Ten impenetrable particles of unequal masses

Point particles of masses 1, 3, 3, 6, 1, 1, 6, 6, 1 and 6 keep that order in a hard box of length 1. H = −Σ(1/mᵢ)∂ᵢ², and ψ vanishes at every contact, so this is a billiard in a 10-simplex. Bound its ground energy E, in units of π².

Bounds are rounded outwards (lower ones down, upper ones up). Percentages come from the printed bounds.

Equal masses m are free fermions with E = 385/m, and adding mass lowers E, so 385/6 ≤ E ≤ 385.

Let s₀, …, s₁₀ be the gaps. Their product φ is positive, and its local energy Hφ/φ, whose minimum is a lower bound (Barta), is 2/(s₀s₁) + 2/(3s₁s₂) + 2/(3s₂s₃) + 1/(3s₃s₄) + 2/(s₄s₅) + 2/(s₅s₆) + 1/(3s₆s₇) + 1/(3s₇s₈) + 2/(s₈s₉) + 1/(3s₉s₁₀). Apply AM–GM with the weights (8, 3, 5, 2, 6, 6, 3, 2, 7, 3)/45. The resulting monomial is least at s = (8, 11, 8, 7, 8, 12, 9, 5, 9, 10, 3)/90, so π²E ≥ 8×45³/(3³·5⁵·6¹²·7¹⁴·8³²·9²¹·10¹⁰·11¹¹·12¹⁶·15⁵·18⁶)^(1/45), or E ≥ 110.2.

Dropping the kinetic energy of every (k + 1)-th particle turns it into a wall that may stand anywhere. A block between walls costs e/length², and by Hölder the blocks together cost at least (Σ∛e)³. Unequal blocks are triangles and tetrahedra, certified by finite elements. Their e and all cube roots are rounded down.

k | frozen particles | blocks' masses and e | cost
1 | 1, 3, 5, 7, 9 | (3) 1/3; (6) 1/6; (1) 1; (6) 1/6; (6) 1/6 | (0.693 + 0.550 + 1 + 0.550 + 0.550)³ ≥ 37.36
1 | 2, 4, 6, 8, 10 | (1) 1; (3) 1/3; (1) 1; (6) 1/6; (1) 1 | (1 + 0.693 + 1 + 0.550 + 1)³ ≥ 76.38
2 | 1, 4, 7, 10 | (3, 3) 5/3; (1, 1) 5; (6, 1) 2.475 | (1.185 + 1.709 + 1.352)³ ≥ 76.54
2 | 2, 5, 8 | (1) 1; (3, 6) 1.214; (1, 6) 2.475; (1, 6) 2.475 | (1 + 1.066 + 1.352 + 1.352)³ ≥ 108.5
2 | 3, 6, 9 | (1, 3) 3.111; (6, 1) 2.475; (6, 6) 5/6; (6) 1/6 | (1.459 + 1.352 + 0.941 + 0.550)³ ≥ 79.61
3 | 1, 5, 9 | (3, 3, 6) 3.752; (1, 6, 6) 5.220; (6) 1/6 | (1.553 + 1.734 + 0.550)³ ≥ 56.49
3 | 2, 6, 10 | (1) 1; (3, 6, 1) 6.416; (6, 6, 1) 5.220 | (1 + 1.858 + 1.734)³ ≥ 96.82
3 | 3, 7 | (1, 3) 3.111; (6, 1, 1) 8.718; (6, 1, 6) 4.941 | (1.459 + 2.058 + 1.703)³ ≥ 142.2
3 | 4, 8 | (1, 3, 3) 7.330; (1, 1, 6) 8.718; (1, 6) 2.475 | (1.942 + 2.058 + 1.352)³ ≥ 153.3

Each particle moves in k of its k + 1 rows, so E ≥ 37.36 + 76.38 ≥ 113.7, E ≥ (76.54 + 108.5 + 79.61)/2 ≥ 132.3 and E ≥ (56.49 + 96.82 + 142.2 + 153.3)/3 ≥ 149.6. From above, try Πsᵃ, with a power a for each gap.

gap | adjacent Σ1/m | a | Σ(1/m)/(2a − 1) | mean s
s₀ | 1 | 3/2 | 1/2 | 4/41.5 = 0.096
s₁ | 1 + 1/3 = 4/3 | 3/2 | 2/3 | 4/41.5 = 0.096
s₂ | 1/3 + 1/3 = 2/3 | 5/4 | 4/9 | 3.5/41.5 = 0.084
s₃ | 1/3 + 1/6 = 1/2 | 5/4 | 1/3 | 3.5/41.5 = 0.084
s₄ | 1/6 + 1 = 7/6 | 3/2 | 7/12 | 4/41.5 = 0.096
s₅ | 1 + 1 = 2 | 7/4 | 4/5 | 4.5/41.5 = 0.108
s₆ | 1 + 1/6 = 7/6 | 3/2 | 7/12 | 4/41.5 = 0.096
s₇ | 1/6 + 1/6 = 1/3 | 1 | 1/3 | 3/41.5 = 0.072
s₈ | 1/6 + 1 = 7/6 | 3/2 | 7/12 | 4/41.5 = 0.096
s₉ | 1 + 1/6 = 7/6 | 3/2 | 7/12 | 4/41.5 = 0.096
s₁₀ | 1/6 | 1 | 1/6 | 3/41.5 = 0.072

With Σ(2a + 1) = 41.5 and the fourth column's sum, Dirichlet's integral gives π²E ≤ 40.5×39.5×(251/45)/4. A polynomial factor improves on it:

degree | terms | E ≤ | excess over 153.3 | time
0 | 1 | 226.1 | 47% | 10 ms
1 | 11 | 219.8 | 43% | 10 ms
2 | 66 | 202.2 | 32% | 20 ms
3 | 286 | 196.7 | 28% | 0.2 s

So 153.3 ≤ E ≤ 196.7, where the lower bound is the cost of freezing particles 4 and 8, since each row is a bound by itself. The last trial state has the mean gaps (0.094, 0.103, 0.084, 0.077, 0.101, 0.120, 0.101, 0.068, 0.098, 0.098, 0.056).